A static Holstein distortion of the Kondo lattice model on the distorted diamond chain at n = 2/3

Spin-½ electrons move on an infinite one-dimensional lattice with sites A, B and C in each cell. Each site i also has a localized spin ½, labelled i′. Each cell's bonds, with the far end's cell offset in brackets, are of two types:
  α (strong sides): A–B, C–A(1), with t = 1
  β (weak sides): A–C, B–A(1), with t = 0.8
Coordination numbers are 4 for A, and 2 for B and C.

  H = −Σ_bonds t T_ij + Σ_sites J_K S_i·S_i′,

with T_ij = Σ_σ (c†_iσ c_jσ + h.c.), n_i = n_i↑ + n_i↓ and S_i the spin at i. Here J_K = −2. There are n = 2/3 electrons per site, or 2 per cell, and e is the ground-state energy per site. A static distortion adds u n_i to H on B, and subtracts it on C, at an elastic cost Ku² per site, with |u| ≤ 4. For which K does the minimum of Φ = e(u) + Ku² provably lie at u ≠ 0, and where?

Bounds on e, Φ and |u| are rounded outwards (lower ones down, upper ones up), and the limits on K down. Gaps come from the printed numbers.

Lower bounds come from Anderson's argument. In a symmetry-averaged state equivalent terms have equal means, so one cell of H − μ Σ n_i has the same mean as any cluster operator h with the same total coefficient for each type of term. That mean is at least the lowest level of h over all particle numbers, or the sum of these if several clusters share h. The equivalent sites are B ~ C. At u ≠ 0 only the symmetries that keep the distortion count, so some types split. The coefficients are optimized on the sites A0 B0 A1 (I) and A0 C0 A1 (II), and then on A0 B0 C0 A1 B1, there with T_ij and S_i·S_j allowed on further pairs, in 4 s a point. Sites are named by position, so B1 is site B of cell 1. Upper bounds are from matrix-product states of bond dimension up to 56. The gap between the two is given relative to the energy 0.885 that the undistorted trial state gains over uncorrelated sites, filled at random so as to minimize just the on-site terms. At u = 0 these have energy −0.333.

At u = 0, with sites numbered from 1 as listed, the coefficients on three sites, at μ = −1.24, round to
  h on I = −1.01 T_12 − 0.81 T_23 − 0.67 S_1·S_1′ − 0.34 S_3·S_3′ − 2.03 S_2·S_2′ + 0.43 n_1 + 0.23 n_3 + 1.28 n_2.
  h on II = −0.99 T_23 − 0.79 T_12 − 0.33 S_1·S_1′ − 0.66 S_3·S_3′ − 1.97 S_2·S_2′ + 0.19 n_1 + 0.39 n_3 + 1.2 n_2.
With 0, 1, 2, … electrons the lowest levels are about 0.00, −0.83, −1.273, −1.06, −0.64, 1.29, 3.88 on I; 0.00, −0.85, −1.323, −1.15, −0.77, 1.08, 3.56 on II. The proved minima give e ≥ [−1.2735 − 1.3227 − 1.24 × 2]/3 ≥ −1.693.

At u = 2, the coefficients on three sites, at μ = −1.34, round to
  h on I = −T_12 − 0.8 T_23 − 0.08 S_1·S_1′ − 0.03 S_3·S_3′ − 2 S_2·S_2′ + 3.34 n_2 + 0.49 n_1 + 0.38 n_3.
  h on II = −T_23 − 0.8 T_12 − 0.76 S_1·S_1′ − 1.13 S_3·S_3′ − 2 S_2·S_2′ − 0.66 n_2 + 0.11 n_1 + 0.36 n_3.
The levels are about 0.00, −0.125, −0.124, 0.29, 0.73, 4.15, 8.42 on I; 0.00, −1.98, −3.290, −3.293, −2.95, −1.89, −0.38 on II. The proved minima give e ≥ [−0.1254 − 3.2928 − 1.34 × 2]/3 ≥ −2.033.

The table's other lower bounds, including all those on 5 sites, come from separate certificates that are not shown. Unless stated otherwise, what follows uses the better lower bound in each row.
u | lower bound, 3 sites | lower bound, 5 sites | upper bound | gap
0 | −1.693 | −1.343 | −1.218 | 14%
0.25 | −1.693 | −1.362 | – | –
0.5 | −1.701 | −1.396 | −1.283 | 13%
1 | −1.756 | −1.514 | −1.420 | 11%
1.5 | −1.870 | −1.679 | −1.609 | 7.9%
2 | −2.033 | −1.886 | −1.835 | 5.8%
2.5 | −2.234 | −2.125 | −2.088 | 4.2%
3 | −2.464 | −2.387 | −2.360 | 3.1%
4 | −2.997 | −2.958 | – | –

The lattice distorts if some trial state has Φ below the lower bound at u = 0:
  u = 0.5: −1.283 is too high
  u = 1: (−1.343 + 1.420)/1² proves it for K < 0.077
  u = 1.5: (−1.343 + 1.609)/1.5² proves it for K < 0.118
  u = 2: (−1.343 + 1.835)/2² proves it for K < 0.123
  u = 2.5: (−1.343 + 2.088)/2.5² proves it for K < 0.119
  u = 3: (−1.343 + 2.360)/3² proves it for K < 0.113
So u ≠ 0 for every K < 0.123. The bound from three sites would reach K < 0.074. If the trial energy at u = 0 were exact, the limit would be 0.260.

A symmetry reverses u, and e is concave in u since H is linear in it. So between grid points e lies above the chords of the lower bounds. At K = 0.098 the best trial state has Φ ≤ −2.360 + 0.098 × 3² ≤ −1.478.
range of u | slope of the chord | Φ is at least | verdict
0 to 0.25 | −0.076 | −1.356 | excluded
0.25 to 0.5 | −0.136 | −1.372 | excluded
0.5 to 1 | −0.236 | −1.416 | excluded
1 to 1.5 | −0.33 | −1.459 | excluded
1.5 to 2 | −0.414 | −1.494 | possible
2 to 2.5 | −0.478 | −1.513 | possible
2.5 to 3 | −0.524 | −1.516 | possible
3 to 4 | −0.571 | −1.505 | possible
Solving for the crossings, and rounding outwards, leaves 1.69 ≤ |u| ≤ 3.45.

At K = 0.068, u = 3 gives Φ ≤ −1.748, which leaves 2.79 ≤ |u| ≤ 4. At K = 0.2, u = 0.5 gives Φ ≤ −1.233, which leaves |u| ≤ 1.49. At K = 0.6, u = 0 gives Φ ≤ −1.218, which leaves |u| ≤ 0.57.